A relativistic kinetic energy with a quadratic-plus-quartic potential in three dimensions

(a) A particle in three dimensions has H = √(p² + M²) + V with M = 1/2 and V = 4r⁴ + r²/4 (ħ = c = 1). Enclose its lowest energy E₀.
(b) Enclose its lowest energy E₀ with angular momentum ℓ = 1. The rest is as in (a).
(c) Enclose its lowest energy E₀ with angular momentum ℓ = 2. The rest is as in (a).

Bounds are rounded outwards (lower ones down, upper ones up), and Kato's constant is rounded down. Gaps and percentages come from the rounded numbers as printed.

(a) As e^(−t|p|) preserves positivity, Barta's |p| ≥ (|p|φ)/φ holds for φ > 0. On the Poisson kernel b(b² + r²)^(−2), and on its integral over b, |p| acts as −∂/∂b. By Cauchy–Schwarz, √(p² + M²) ≥ k|p| + M√(1 − k²) for 0 ≤ k ≤ 1.

Kato's inequality has the constant 2/π > 5/8 here, so |p| ≥ (5/8)/r. With k = 12/13 and U = V + (12/13)((5/8)/r),
  r(U − 23/16) = 4r⁵ + r³/4 − 23r/16 + 15/26 = (r − 1/2)²(4r³ + 4r² + 13r/4 + 9/4) + 3/208 ≥ 0
so E₀ ≥ 23/16 + 5/26 = 339/208 > 1.62.

φ = (1/4 + r²)^(−1) gives |p| ≥ 1/(1/4 + r²). With k = 24/25 and U = V + (24/25)(1/(1/4 + r²)),
  (4r² + 1)(U − 13/6) = 16r⁶ + 5r⁴ − 101r²/12 + 251/150 = (r² − 1/3)²(16r² + 44/3) + (r² − 5/24)² + 13/43200 ≥ 0
so E₀ ≥ 13/6 + 7/50 = 173/75 > 2.30.

φ = (1 + r²)^(−2) gives |p| ≥ (3 − r²)/(1 + r²). With k = 24/25 and U = V + (24/25)((3 − r²)/(1 + r²)),
  (r² + 1)(U − 12/5) = 4r⁶ + 17r⁴/4 − 311r²/100 + 12/25 = 4r²(r² − 1/4)² + (147/25)(r² − 2/7)² + 37r⁴/100 ≥ 0
so E₀ ≥ 12/5 + 7/50 = 127/50 = 2.54.

Upper bound. The state ψ = e^(−a²r²/2) has ⟨H⟩ ≤ √(3a²/2 + 1/4) + 15/a⁴ + 3/(8a²), by concavity of the root. That is least near a = 2.21, and a = 7/3 gives E₀ ≤ √303/6 + 1215/2401 + 27/392 < 3.48.

So 2.54 ≤ E₀ ≤ 3.48, a gap of 34% of the height above M + min V (2.75). Numerically (uncertified) E₀ ≈ 3.249. On the same scale the lower bounds 1.62, 2.30 and 2.54 miss it by 59%, 35% and 26%, and the upper by 8.4%.

(b) Writing ψ = rYf(r), with Y a spherical harmonic, makes f a radial function in 5 dimensions, on which |p| acts as it does there. On the Poisson kernel b(b² + r²)^(−3), and on its integral over b, |p| acts as −∂/∂b.

Kato's inequality has the constant π/2 > 25/16 here, so |p| ≥ (25/16)/r. With k = 24/25 and U = V + (24/25)((25/16)/r),
  r(U − 3) = 4r⁵ + r³/4 − 3r + 3/2 = r(r − 2/3)²(4r² + 16r/3 + 67/12) + (137/27)(r − 74/137)² + 145/7398 ≥ 0
so E₀ ≥ 3 + 7/50 = 157/50 = 3.14.

φ = (4/9 + r²)^(−2) gives |p| ≥ (8/3)/(4/9 + r²). With k = 24/25 and U = V + (24/25)((8/3)/(4/9 + r²)),
  (9r² + 4)(U − 94/25) = 36r⁶ + 73r⁴/4 − 821r²/25 + 8 = (r² − 2/5)²(36r² + 1955/44) + (144/55)(r² − 7/12)² ≥ 0
so E₀ ≥ 94/25 + 7/50 = 39/10 = 3.9.

φ = (16/25 + r²)^(−3) gives |p| ≥ (4 − 5r²/4)/(16/25 + r²). With k = 24/25 and U = V + (24/25)((4 − 5r²/4)/(16/25 + r²)),
  (25r² + 16)(U − 98/25) = 100r⁶ + 281r⁴/4 − 124r² + 832/25 = (r² − 2/5)²(100r² + 76) + (297/4)(r² − 8/15)² ≥ 0
so E₀ ≥ 98/25 + 7/50 = 203/50 = 4.06.

Upper bound. The state f = e^(−a²r²/2) has ⟨H⟩ ≤ √(5a²/2 + 1/4) + 35/a⁴ + 5/(8a²), by concavity of the root. That is least near a = 2.48, and a = 5/2 gives E₀ ≤ √254/4 + 112/125 + 1/10 = 249/250 + √254/4 < 4.99.

So 4.06 ≤ E₀ ≤ 4.99, a gap of 22% of the height above M + min V (4.29). Numerically (uncertified) E₀ ≈ 4.785. On the same scale the lower bounds 3.14, 3.90 and 4.06 miss it by 38%, 21% and 17%, and the upper by 4.8%.

(c) Writing ψ = r²Yf(r), with Y a spherical harmonic, makes f a radial function in 7 dimensions, on which |p| acts as it does there. On the Poisson kernel b(b² + r²)^(−4), and on its integral over b, |p| acts as −∂/∂b.

Kato's inequality has the constant 8/π > 5/2 here, so |p| ≥ (5/2)/r. With k = 24/25 and U = V + (24/25)((5/2)/r),
  r(U − 67/15) = 4r⁵ + r³/4 − 67r/15 + 12/5 = (r − 2/3)²(4r³ + 16r²/3 + 67r/12 + 1979/420) + (1369/3780)(r − 34/37)² ≥ 0
so E₀ ≥ 67/15 + 7/50 = 691/150 > 4.60.

φ = (4/9 + r²)^(−3) gives |p| ≥ 4/(4/9 + r²). With k = 24/25 and U = V + (24/25)(4/(4/9 + r²)),
  (9r² + 4)(U − 41/8) = 36r⁶ + 73r⁴/4 − 361r²/8 + 703/50 = (r² − 1/2)²(36r² + 217/4) + r²/8 + 199/400 ≥ 0
so E₀ ≥ 41/8 + 7/50 = 1053/200 > 5.26.

φ = (1 + r²)^(−4) gives |p| ≥ (7 − r²)/(1 + r²). With k = 24/25 and U = V + (24/25)((7 − r²)/(1 + r²)),
  (r² + 1)(U − 21/4) = 4r⁶ + 17r⁴/4 − 149r²/25 + 147/100 = 4r²(r² − 1/2)² + (33/4)(r² − 116/275)² + 57/27500 ≥ 0
so E₀ ≥ 21/4 + 7/50 = 539/100 = 5.39.

Upper bound. The state f = e^(−a²r²/2) has ⟨H⟩ ≤ √(7a²/2 + 1/4) + 63/a⁴ + 7/(8a²), by concavity of the root. That is least near a = 2.70, and a = 8/3 gives E₀ ≤ √905/6 + 5103/4096 + 63/512 < 6.39.

So 5.39 ≤ E₀ ≤ 6.39, a gap of 18% of the height above M + min V (5.70). Numerically (uncertified) E₀ ≈ 6.199. On the same scale the lower bounds 4.60, 5.26 and 5.39 miss it by 28%, 16% and 14%, and the upper by 3.4%.